Quantum Max Cut on a graph with 7 vertices and 12 edges

On 7 qubits, hᵢⱼ = (1 − SWAPᵢⱼ)/2 projects on a singlet. Bound the top eigenvalue λ of Σ hᵢⱼ over the 12 edges 1–2, 1–4, 2–3, 2–5, 2–7, 3–4, 4–5, 4–6, 4–7, 5–6, 5–7, 6–7.

Bounds are rounded outwards (lower ones down, upper ones up). Percentages come from the printed bounds, and the share of λ that the matching achieves is rounded down.

Any state's score bounds λ from below. A maximum cut, {1,3,5,7} | {2,4,6}, misses 4–6, 5–7, and scores 10/2 as a product state. Singlets on the matching 1–2, 4–6, 5–7 leave 1/4 on the other edges, and score 3 + 9/4 = 5.25.

From above, a star of d edges has Σh ≤ (d+1)/2, so the positive parts of 2⟨h⟩ − 1 form a fractional matching. Its dual, yᵢ + yⱼ ≥ 1 with y = 1 on {2,4} and 1/2 on {5,6,7} (0 elsewhere), gives λ ≤ (12 + 3.5)/2 = 7.75.

Squares of Hermitian operators are nonnegative, and expand by h² = h and {hᵢⱼ, hᵢₖ} = (hᵢⱼ + hᵢₖ − hⱼₖ)/2.
  (5 − 2(h₁₂ + h₂₃ + h₂₅ + h₂₇))² = 25 − 10(h₁₂ + h₂₃ + h₂₅ + h₂₇) − 2(h₁₃ + h₁₅ + h₁₇ + h₃₅ + h₃₇ + h₅₇), weight 26
  (8 − 3(h₁₄ + h₃₄ + h₄₅ + h₄₇) − 2h₄₆)² = 64 − 22.5(h₁₄ + h₃₄ + h₄₅ + h₄₇) − 16h₄₆ − 4.5(h₁₃ + h₁₅ + h₁₇ + h₃₅ + h₃₇ + h₅₇) − 3(h₁₆ + h₃₆ + h₅₆ + h₆₇), weight 3
  (9 − 4(h₁₄ + h₃₄) − 3(h₄₅ + h₄₇) − 2h₄₆)² = 81 − 32(h₁₄ + h₃₄) − 25.5(h₄₅ + h₄₇) − 18h₄₆ − 8h₁₃ − 6(h₁₅ + h₁₇ + h₃₅ + h₃₇) − 4(h₁₆ + h₃₆) − 3(h₅₆ + h₆₇) − 4.5h₅₇, weight 6
  (5 − 3(h₄₆ + h₅₆ + h₆₇))² = 25 − 12(h₄₆ + h₅₆ + h₆₇) − 4.5(h₄₅ + h₄₇ + h₅₇), weight 9
  (3 − 2(h₅₆ + h₅₇ + h₆₇))² = 9 − 6(h₅₆ + h₅₇ + h₆₇), weight 21
The weighted sum is ≥ 0, with constant 26×25 + 3×64 + 6×81 + 9×25 + 21×9 = 1742. Dropping non-edges, each coefficient of −h should reach 260:
  1–2, 2–3: 26×10 = 260
  1–4, 3–4: 3×22.5 + 6×32 = 259.5, short by 0.5 each
  2–5, 2–7: 26×10 = 260
  4–5, 4–7: 3×22.5 + 6×25.5 + 9×4.5 = 261
  4–6: 3×16 + 6×18 + 9×12 = 264
  5–6, 6–7: 3×3 + 6×3 + 9×12 + 21×6 = 261
  5–7: 26×2 + 3×4.5 + 6×4.5 + 9×4.5 + 21×6 = 259, short by 1
Since h ≤ 1, λ ≤ (1742 + 2)/260 < 6.7077.

Diagonalization certifies 6.42724 ≤ λ ≤ 6.42725. Measured from the lower end, the stars are 21% off and these squares 4.4%. At level k of a hierarchy, a semidefinite program finds the best sum of squares of degree-k polynomials in Paulis or swaps:
  Pauli level 1 (12 moments): λ ≤ 9.0001, 40% off
  swap level 1 (53 moments): λ ≤ 6.4311, 0.060% off
  Pauli level 2 (53 moments): λ ≤ 6.42782, 0.0090% off
  swap level 2 (89 moments, 0.4 s): λ ≤ 6.42725, <0.001% off

Uncertified ⟨h⟩ at swap level 1 (in brackets, the top eigenstate), for one edge of each symmetry class: 0.64 (0.64) on 1–2, 0.67 (0.67) on 1–4, 0.59 (0.59) on 2–5, 0.55 (0.55) on 4–5, 0.07 (0.07) on 4–6, 0.74 (0.74) on 5–6, 0.004 (0.00) on 5–7.

Total spin 7/2 scores 0. For each lower total spin S, the top eigenvalue, and its bound from swap level 1 with ⟨hS²⟩ = S(S+1)⟨h⟩ imposed:
  S = 5/2, irrep [6,1], dimension 7 − 1 = 6: x/2 ≈ 3.301, where x³ − 12x² + 42x − 42 = 0; bound 3.301
  S = 3/2, irrep [5,2], dimension 21 − 7 = 14: 5.564; bound 5.565
  S = 1/2, irrep [4,3], dimension 35 − 21 = 14: 6.427; bound 6.428
Only S = 1/2 has a bound reaching λ.

By the printed squares alone, the matching achieves 5.25/6.7077 ≥ 78.2% of λ.